Anharmonic zero-point energy of ClHgI

In dimensionless normal coordinates q ∈ ℝ⁴, without rotational and Coriolis terms, model ClHgI by H = Σωᵢ(pᵢ² + qᵢ²)/2 + V₃ + V₄ + 0.015Σqᵢ⁶, with pᵢ = −i∂ᵢ. In cm⁻¹, ω₁ = 355 (Hg–Cl stretch), ω₂ = 187 (Hg–I stretch), ω₃ = 73 (bend) and ω₄ = 73 (bend), and

V₃ = −14q₁³ − 7.1q₁²q₂ + 2.6q₁q₂² + 14(q₁q₃² + q₁q₄²) − 5.7q₂³ + 2.1(q₂q₃² + q₂q₄²),
V₄ = 0.74q₁⁴ + 0.2q₁²q₂² − 2.4(q₁²q₃² + q₁²q₄²) + 0.22q₂⁴ − 0.21(q₂²q₃² + q₂²q₄²) + 0.28(q₃⁴ + q₄⁴) + 0.57q₃²q₄².

These are the leading terms, rounded, of a fit to B3LYP/def2-TZVPP gradients, and the sextic wall is added by hand. Bound the lowest eigenvalue E. All claims are about this model, not about experiment.

Bounds, including any figure marked "at least", are rounded outwards (lower ones down, upper ones up), and the threshold for t is rounded up. Widths and percentages come from the printed numbers.

The wall is needed. Without it, the potential along q = t(1, 0, 1, 0) is 214t² − 1.38t⁴, negative beyond t = 12.5, so a wave packet moved out there has arbitrarily low energy.

The harmonic ground state has energy 344, plus ¾(0.74 + 0.22 + 0.56) + ¼(0.2 − 4.8 − 0.42 + 0.57) = 0.0275 from V₄ and 0.1125 from the wall. So E ≤ 344.14. At second order, V₃'s mean slopes lower this by 5.7²/710 + 10²/374 = 0.31314, and its three-quantum states by 0.40006 (0.13803 from q₁³). The result, 343.42680, is no bound.

For polynomials Wᵢ(q), ‖(∂ᵢ + Wᵢ)ψ‖² ≥ 0 says that pᵢ² ≥ ∂ᵢWᵢ − Wᵢ². So E ≥ L if the potential plus Σωᵢ(∂ᵢWᵢ − Wᵢ²)/2 − L is a sum of squares. A semidefinite program finds W and Gram matrices of sizes 16, 8, 8 and 3, which are then made exact and checked. The slack is the distance from L to the best upper bound, 343.4251, relative to the 0.715 by which the harmonic state lies above that.

terms in Wᵢ | coefficients | L | slack | time
linear | 8 | 243.2 | 14000% | 100 ms
linear, and qᵢ², qᵢ³ | 14 | 319.5 | 3350% | 100 ms
any quadratic (without qᵢ³) | 22 | 312.9 | 4270% | 100 ms
cubic in qᵢ and one other mode | 42 | 343.341 | 12% | 100 ms
any cubic | 48 | 343.349 | 11% | 200 ms

Ritz's method gives E ≤ 343.828 with up to 2 quanta (15 states), 343.4261 with up to 4 quanta (70 states), 343.4252 with up to 6 quanta (210 states) and 343.4251 with up to 14 quanta (3060 states).

The last certificate's largest terms are

W₁ ≈ 0.9983q₁ − 0.0394q₁² + 0.0272q₃² + 0.0272q₄² − 0.0253
W₂ ≈ 1.0013q₂ − 0.0413 − 0.0304q₂² − 0.0075q₁² + 0.0071q₁q₂
W₃ ≈ 0.9975q₃ + 0.0604q₁q₃ − 0.0122q₁²q₃ + 0.0108q₂q₃ + 0.0025q₃³
W₄ ≈ 0.9975q₄ + 0.0604q₁q₄ − 0.0122q₁²q₄ + 0.0108q₂q₄ + 0.0025q₄³

To first order, −14q₁³ calls for 3·(−14)/1065 = −0.039 as the coefficient of q₁² in W₁; the optimum has −0.039. The dual program is a relaxation: it minimizes the energy over moments of q that obey just these inequalities. The next table gives the fall in L when one Wᵢ alone is kept linear, and uncertified moments for linear W / cubic W / the best Ritz state.

mode | loss | ⟨q⟩ | ⟨q²⟩ | ⟨q⁴⟩
1 (355) | 36 | −0.068 / 0.016 / 0.016 | 0.743 / 0.505 / 0.504 | 25.84 / 0.76 / 0.77
2 (187) | 7.8 | 0.027 / 0.054 / 0.053 | 0.555 / 0.505 / 0.504 | 11.22 / 0.76 / 0.77
3 (73) | 0.069 | 0 | 0.953 / 0.502 / 0.501 | 42.83 / 0.78 / 0.75
4 (73) | 0.069 | 0 | 0.953 / 0.502 / 0.501 | 42.83 / 0.78 / 0.75

Of the first row's slack, the second row (one-mode terms) removes 76%, and the fourth (those and pairs of modes) 99.916%. For this model of ClHgI, 343.349 ≤ E ≤ 343.4251, a width of 0.022% of E. The harmonic value 344 is too high by at least 0.57, and the second-order one is too high by at least 0.0016. With the wall raised from 0.015, the same methods give [343.49, 343.66] (width 0.17) at 0.045 and [343.97, 344.43] (width 0.46) at 0.15.

Gaps and ratios use the printed bounds unless stated. Intermediate decimals and uncertified values are each rounded from full precision. The final lower bound is the row 'any cubic', and needs its whole certificate, not just the terms printed.